The third electron miniband of a GaAs/AlGaAs superlattice with eight layers in 28.2 nm

At zero in-plane momentum, an electron's envelope u(z) has H = −(d/dz) p (d/dz) + V, with p = (38.1/m) meV nm² for a relative mass m. These model layers repeat without end:

layer | material | d (nm) | V (meV) | m
1 | Al0.4Ga0.6As | 1.2 | 330 | 0.1
2 | GaAs | 6 | 0 | 0.067
3 | Al0.2Ga0.8As | 1.5 | 165 | 0.084
4 | GaAs | 4 | 0 | 0.067
5 | Al0.3Ga0.7As | 2.5 | 250 | 0.092
6 | GaAs | 5 | 0 | 0.067
7 | Al0.2Ga0.8As | 2 | 165 | 0.084
8 | Al0.1Ga0.9As | 6 | 85 | 0.075

Enclose miniband 3 for all Bloch vectors, in meV.

All bounds are rounded outwards (lower ones down, upper ones up). Widths, gaps and percentages come from the printed bounds.

A free (Neumann) cut lets u jump, so it can only lower the levels. A hard (Dirichlet) one forces u = 0, and can only raise them. Neither leaves any dependence on the Bloch vector. Cutting all eight interfaces leaves boxes with levels V + p(jπ/d)², from j = 0 if free and j = 1 if hard. Here p ≈ 381.0, 568.7, 453.6, 568.7, 414.13, 568.7, 453.6, 508.0 and pπ²/d² ≈ 2611, 155.9, 1990, 350.8, 654.0, 224.5, 1119, 139.3. Rounded outwards, the free levels start 0, 0, 0, 85 and the hard ones 156, 225, 225, 351.

Cutting through the middles of layers 1, 3, 5 and 7 leaves four wells.

between layers | lowest free levels ≥ | lowest hard levels ≤
1 and 3 | 33.6, 179.5 | 95.2, 384.7
3 and 5 | 55.6, 281.4 | 147.6, 603.4
5 and 7 | 48.4, 217.9 | 102.2, 416.1
7 and 1 | 108.8 | 167.6

Sorted, these put miniband 3 in [55.6, 147.6] and miniband 4 above 108.8, which doesn't separate them.

Each level is certified by a count. A layer's solution with end values u and w gives ⟨H − E⟩ = a(u² + w²) − 2buw, where q = √(|E − V|/p), a = pq cot qd and b = pq/sin qd (hyperbolic if E < V). Adding these forms gives an exact Schur complement, a cyclic matrix in which neighbouring interfaces couple by −b (the last by +b if u is antiperiodic). So the levels below E number Σ ⌊qd/π⌋, over layers with E > V, plus that matrix's negative pivots (Wittrick–Williams).

By Floquet theory the bottom of miniband 3 is the third periodic level. At E = 100.1, with p and q unrounded in the later columns:

layer | E − V | q | qd | a | b
1 | −229.9 | 0.7768 | 0.932 | 404.539 | 275.789
2 | 100.1 | 0.4196 | 2.517 | −331.212 | 408.196
3 | −64.9 | 0.3783 | 0.567 | 334.155 | 286.745
4 | 100.1 | 0.4196 | 1.678 | −25.732 | 239.968
5 | −149.9 | 0.6016 | 1.504 | 275.041 | 116.487
6 | 100.1 | 0.4196 | 2.098 | −138.829 | 276.036
7 | −64.9 | 0.3783 | 0.757 | 268.487 | 206.515
8 | 15.1 | 0.1724 | 1.034 | 52.066 | 101.891

From the interface before layer 1, the diagonal is 456.605, 73.327, 2.943, 308.423, 249.309, 136.212, 129.658, 320.553 and the corner entry −101.891. These rounded entries have pivots 457, −93.2, 1790, 262, 29.9, −317, 370, 0.26, of the same signs as the exact ones, so the count is 0 + 2 = 2 and the bottom is above 100.1.

The top of miniband 3 is the third antiperiodic level. At E = 103.8:

layer | E − V | q | qd | a | b
1 | −226.2 | 0.7705 | 0.925 | 403.210 | 276.398
2 | 103.8 | 0.4272 | 2.563 | −372.333 | 444.588
3 | −61.2 | 0.3673 | 0.551 | 332.379 | 287.606
4 | 103.8 | 0.4272 | 1.709 | −33.784 | 245.292
5 | −146.2 | 0.5942 | 1.485 | 272.651 | 117.442
6 | 103.8 | 0.4272 | 2.136 | −154.158 | 287.735
7 | −61.2 | 0.3673 | 0.735 | 266.189 | 207.601
8 | 18.8 | 0.1924 | 1.154 | 43.238 | 106.864

From the interface before layer 1, the diagonal is 446.448, 30.877, −39.954, 298.595, 238.867, 118.493, 112.031, 309.427 and the corner entry 106.864. These rounded entries have pivots 446, −140, 1369, 238, −13.7, 1123, 38.3, −15.2, of the same signs as the exact ones, so the count is 0 + 3 = 3 and the top is below 103.8.

Bisecting on the same count gives the levels for each choice of cut:

cut at | bottom ≥ | top ≤ | excess over the last row's width | time
every interface | 0 | 225 | 6014% | –
every barrier | 55.6 | 147.6 | 2400% | 0.7 s
middle of layer 1 only | 97.7 | 111.8 | 283% | 0.1 s on average
middle of layer 2 only | 67.1 | 134.5 | 1732% | –
middle of layer 3 only | 73.5 | 124.9 | 1297% | –
middle of layer 4 only | 99.9 | 137.4 | 919% | –
middle of layer 5 only | 91.2 | 110.4 | 422% | –
middle of layer 6 only | 71.8 | 131.0 | 1509% | –
middle of layer 7 only | 100.05 | 107.54 | 104% | –
middle of layer 8 only | 99.94 | 103.98 | 9.8% | –
no cut | 100.10 | 103.78 | – | 95 ms

The free cut in layer 3 loses about 27 at the bottom. Adding γu² just after it and subtracting γu² just before it changes nothing in the uncut crystal, but makes the bound 91.36 at γ = 200, 100.09 at γ = 400 and 86.49 at γ = 790 meV nm. These γ are chosen from the uncut crystal's edge state, as about half, once and twice its p(du/dz)/u ≈ 397 there.

With no cut, the bottom is also at most 100.11 and the top at least 103.77, so the width lies in [3.66, 3.68]. Miniband 2 ends in [67.08, 67.09], so the gap below lies in [33.01, 33.03]. Miniband 4 starts in [137.79, 137.80], so the gap above lies in [34.01, 34.03].